The third heavy-hole miniband of a Ge/SiGe superlattice with five layers in 14.5 nm

At zero in-plane momentum, a heavy hole's envelope u(z) has H = −(d/dz) p (d/dz) + V, with p = (38.1/m) meV nm² for a relative mass m. These model layers repeat without end:

layer | material | d (nm) | V (meV) | m
1 | Si0.3Ge0.7 | 2 | 210 | 0.22
2 | Ge | 5 | 0 | 0.2
3 | Si0.3Ge0.7 | 0.5 | 210 | 0.22
4 | Ge | 5 | 0 | 0.2
5 | Si0.15Ge0.85 | 2 | 100 | 0.21

Enclose miniband 3 for all Bloch vectors, in meV.

All bounds are rounded outwards (lower ones down, upper ones up). Widths, gaps and percentages come from the printed bounds.

A free (Neumann) cut lets u jump, so it can only lower the levels. A hard (Dirichlet) one forces u = 0, and can only raise them. Neither leaves any dependence on the Bloch vector. Cutting all five interfaces leaves boxes with levels V + p(jπ/d)², from j = 0 if free and j = 1 if hard. Here p ≈ 173.18, 190.5, 173.18, 190.5, 181.4 and pπ²/d² ≈ 427, 75.2, 6837, 75.2, 448. Rounded outwards, the free levels start 0, 0, 75, 75 and the hard ones 76, 76, 301, 301.

Cutting through the middles of layers 1 and 3 leaves two wells.

between layers | lowest free levels ≥ | lowest hard levels ≤
1 and 3 | 22.9, 111.5 | 51.0, 203.3
3 and 1 | 21.9, 101.0, 195.2 | 41.8, 153.1, 291.1

Sorted, these put miniband 3 in [101.0, 153.1] and miniband 4 above 111.5, which doesn't separate them.

Each level is certified by a count. A layer's solution with end values u and w gives ⟨H − E⟩ = a(u² + w²) − 2buw, where q = √(|E − V|/p), a = pq cot qd and b = pq/sin qd (hyperbolic if E < V). Adding these forms gives an exact Schur complement, a cyclic matrix in which neighbouring interfaces couple by −b (the last by +b if u is antiperiodic). So the levels below E number Σ ⌊qd/π⌋, over layers with E > V, plus that matrix's negative pivots (Wittrick–Williams).

By Floquet theory the bottom of miniband 3 is the third periodic level. At E = 105.7, with p and q unrounded in the later columns:

layer | E − V | q | qd | a | b
1 | −104.3 | 0.7761 | 1.552 | 147.023 | 59.605
2 | 105.7 | 0.7449 | 3.724 | 215.251 | −257.816
3 | −104.3 | 0.7761 | 0.388 | 363.575 | 337.822
4 | 105.7 | 0.7449 | 3.724 | 215.251 | −257.816
5 | 5.7 | 0.1772 | 0.354 | 86.882 | 92.643

From the interface before layer 1, the diagonal is 233.905, 362.274, 578.826, 578.826, 302.133 and the corner entry −92.643. These rounded entries have pivots 234, 347, 387, 284, 0.56, of the same signs as the exact ones, so the count is 2 + 0 = 2 and the bottom is above 105.7.

The top of miniband 3 is the third antiperiodic level. At E = 114.9:

layer | E − V | q | qd | a | b
1 | −95.1 | 0.7410 | 1.482 | 142.300 | 61.479
2 | 114.9 | 0.7766 | 3.883 | 161.528 | −219.043
3 | −95.1 | 0.7410 | 0.371 | 362.070 | 338.564
4 | 114.9 | 0.7766 | 3.883 | 161.528 | −219.043
5 | 14.9 | 0.2866 | 0.573 | 80.556 | 95.878

From the interface before layer 1, the diagonal is 222.856, 303.828, 523.598, 523.598, 242.084 and the corner entry 95.878. These rounded entries have pivots 223, 287, 356, 202, −0.55, of the same signs as the exact ones, so the count is 2 + 1 = 3 and the top is below 114.9.

Bisecting on the same count gives the levels for each choice of cut:

cut at | bottom ≥ | top ≤ | excess over the last row's width | time
every interface | 75 | 301 | 2394% | –
every barrier | 101.0 | 153.1 | 475% | 0.5 s
middle of layer 1 only | 105.48 | 115.27 | 8.1% | 0.1 s on average
middle of layer 2 only | 47.8 | 139.8 | 915% | –
middle of layer 3 only | 102.2 | 145.5 | 378% | –
middle of layer 4 only | 51.8 | 114.9 | 596% | –
middle of layer 5 only | 101.1 | 124.3 | 156% | –
no cut | 105.77 | 114.83 | – | 0.1 s

The free cut in layer 3 loses about 3.6 at the bottom. Adding γu² just after it and subtracting γu² just before it changes nothing in the uncut crystal, but makes the bound 104.71 at γ = 15, 105.77 at γ = 29 and 100.72 at γ = 59 meV nm. These γ are chosen from the uncut crystal's edge state, as about half, once and twice its p(du/dz)/u ≈ 29.3 there.

With no cut, the bottom is also at most 105.78 and the top at least 114.82, so the width lies in [9.04, 9.06]. Miniband 2 ends in [45.47, 45.48], so the gap below lies in [60.29, 60.31]. Miniband 4 starts in [152.62, 152.63], so the gap above lies in [37.79, 37.81].